Certified correlations of the spin-½ Heisenberg ladder with unequal diagonals

Each cell n ∈ ℤ has spins aₙ and bₙ of length ½ (ħ = 1), and

H = Σₙ [aₙ·aₙ₊₁ + bₙ·bₙ₊₁ − aₙ·bₙ + 2 aₙ·bₙ₊₁ + 0.5 bₙ·aₙ₊₁].

Bound the mean of O = aₙ·bₙ, averaged over n, in every ground state, and then other correlations.

Bounds, including those on probabilities, are rounded outwards (lower ones down, upper ones up). Widths and probabilities come from the printed bounds.

The spectrum of O runs from −0.75 to 0.25. A matrix-product state of bond dimension χ = 48 has energy at most U = −1.9731 per cell. A ground state of H is a trial state for H + tΣₙO, so if that operator's energy is at least L(t), then t⟨O⟩ ≥ L(t) − U.

For t = 2, that operator is the sum of the translates of

K = 0.45 a₁·a₂ + 0.55 a₂·a₃ + 0.55 b₁·b₂ + 0.45 b₂·b₃ + 0.405 a₁·b₁ + 0.19 a₂·b₂ + 0.405 a₃·b₃ + a₁·b₂ + a₂·b₃ + 0.25 b₁·a₂ + 0.25 b₂·a₃.

The sectors of K begin at −1.578 for total spin 0, −1.639 for 1, −0.409 for 2 and 1.375 for 3. So ⟨O⟩ ≥ (−1.639 + 1.9731)/2 ≥ 0.167.

Averaged over translations, any state's density matrix on the consecutive sites b₁, a₂, b₂, a₃, b₃, a₄, b₄, a₅, b₅, a₆ (written b₁…a₆) has equal marginals on its first and last eight spins. Minimizing the energy over all such matrices, at round values of t picked with hindsight from the optimization below, gives:

t | L(t) | ⟨O⟩
−5 | −3.174 | ≤ 0.241
−2 | −2.451 | ≤ 0.239
−1 | −2.218 | ≤ 0.245
0.5 | −1.884 | ≥ 0.178
1 | −1.781 | ≥ 0.192
2 | −1.603 | ≥ 0.185

With t optimized for each side, and shown rounded, the interval closes as follows. Each row rests on separate certificates, which are not printed. At infinite t, H drops out, which leaves a bound on O alone, such as an end of its spectrum. Widths are fractions of the operator's spectral range.

best cluster tried of each length, by L(0) | L(0) | best t (lower, upper) | ⟨O⟩ | width | time
a₁…b₂ | −2.515 | 2.95, −∞ | 0.032 to 0.25 | 22% | 0.03 s
a₁…a₃ | −2.223 | 3.0, −∞ | 0.129 to 0.25 | 12% | 0.05 s
a₁…b₃ | −2.049 | 2.03, −21 | 0.167 to 0.25 | 8.3% | 0.07 s
a₁…a₄ | −2.042 | 1.92, −20 | 0.172 to 0.25 | 7.8% | 0.07 s
a₁…b₄ | −2.042 | 1.92, −20 | 0.172 to 0.25 | 7.8% | 0.1 s
a₁…a₅ | −1.992 | 1.18, −2.6 | 0.192 to 0.239 | 4.7% | 0.2 s
b₁…a₆ | −1.992 | 1.17, −2.5 | 0.193 to 0.239 | 4.6% | 0.8 s

Without any U, b₁…a₆ allows −0.75 to 0.25; with U = −1.37499 (χ = 1), −0.051 to 0.25; with U = −1.608 (χ = 2), 0.031 to 0.25; with U = −1.953 (χ = 4), 0.178 to 0.245.

The same method bounds other means. The last two columns, from the density matrix that gives L(0) and from the trial state, are uncertified.

operator | spectral range | proved on b₁…a₆ | width | at L(0) | trial state
aₙ·aₙ₊₁ | 1 | −0.341 to −0.246 | 9.5% | −0.297 | −0.285
aₙ·bₙ | 1 | 0.193 to 0.239 | 4.6% | 0.220 | 0.214
aₙ·bₙ₊₁ | 1 | −0.603 to −0.466 | 14% | −0.538 | −0.550
bₙ·aₙ₊₁ | 1 | −0.279 to −0.132 | 15% | −0.206 | −0.176
bₙ·aₙ₊₂ | 1 | 0.071 to 0.198 | 13% | 0.145 | 0.093
aₙ·aₙ₊₂ | 1 | 0.107 to 0.207 | 10% | 0.163 | 0.134
aₙ·bₙ₊₂ | 1 | 0.176 to 0.229 | 5.3% | 0.206 | 0.193
bₙ·aₙ₊₃ | 1 | −0.238 to −0.036 | 20% | −0.163 | −0.059
aₙ·aₙ₊₃ | 1 | −0.239 to −0.059 | 18% | −0.151 | −0.084

These averages over n have consequences. The spins aₙ and bₙ₊₁ are entangled for at least some n, as −0.466 < −0.25, the limit for separable states, and form a singlet with mean probability 71.6 to 85.3%.